A Delsarte–Yudin test of the axes through the roots of A₇ as a ground state of 1/r⁶ on ℝP⁶

N = 28 undirected axes in ℝ⁷ act as classical particles. Two at an angle θ have the distance r = sin θ. The energy E sums 1/r⁶ over all 378 pairs, and E₀ is its minimum. The candidate is the axes through the roots of A₇, normalized.

Bounds are rounded outwards (lower ones down, upper ones up). Unlike other decimals, differences from a bound (also as percentages) use its printed value.

The Coxeter number is 8, so there are 7 × 8 roots. Each has its negative, 2 × 8 − 4 = 12 roots at 60°, as many at 120°, and the rest at 90°. Opposite points share an axis, so the counts at ± each inner product are added and halved.

With t = cos²θ, a pair has f(t) = 1/(1 − t)³. The zonal polynomials of ℝP⁶ are P₁ = (7t − 1)/6, P₂ = (33t² − 18t + 1)/16, P₃ = (143t³ − 143t² + 33t − 1)/32, … Decimals are calculated from unrounded values, and then rounded.
t | partners n | f | P₁ | P₂ | P₃
0 | 15 | 1 | −1/6 | 1/16 | −1/32
1/4 | 12 | 64/27 | 1/8 | −23/256 | 35/2048
So E/N = ½ Σ n f = 391/18. The candidate's structure factors S_k = 1 + Σ n P_k are S₁ = 0, S₂ = 55/64, S₃ = 377/512, so it's a 1-design. Any configuration's S_k are sums of squares, and for h = Σ c_k P_k,
2E/N = 28c₀ − h(1) + Σ n (f − h) + Σ_(k≥1) c_k S_k.
A bound needs h ≤ f and c₁, c₂, … ≥ 0.

Interpolating f at its own 0, 1/4, 1/4 gives Newton coefficients 1, 148/27, 16, and h = 373/189 + (6064/693) P₁ + (256/33) P₂. It proves E₀/N ≥ 18.38, and misses the candidate by (c₂S₂)/2 ≈ 3.3.

With S₁ = 0 the 27 partners have the mean t = 1/9, so Jensen's inequality suggests a tangent there. At t = 1/9, f = 729/512 and f′ = 19683/4096, so the tangent is h = 22599/14336 + (59049/14336) P₁. The slack f − h = (81/4096)(t − 1/9)²(451 − 630t + 243t²)/(1 − t)³ is nonnegative on [0, 1). Hence E₀/N ≥ (28c₀ − h(1))/2 = (28 × 22599/14336 − 729/128)/2, and
19.22 ≤ E₀/N ≤ 21.73.

These bounds differ by 2.51, which is 12% of the upper bound. Of the slack, 33.0% comes from t = 0 and 67.0% from t = 1/4. The candidate is not a ground state: numerical descent reaches a verified E/N ≤ 19.23, which is below the candidate's E/N by 2.49, or 99% of the gap. So 19.22 ≤ E₀/N ≤ 19.23.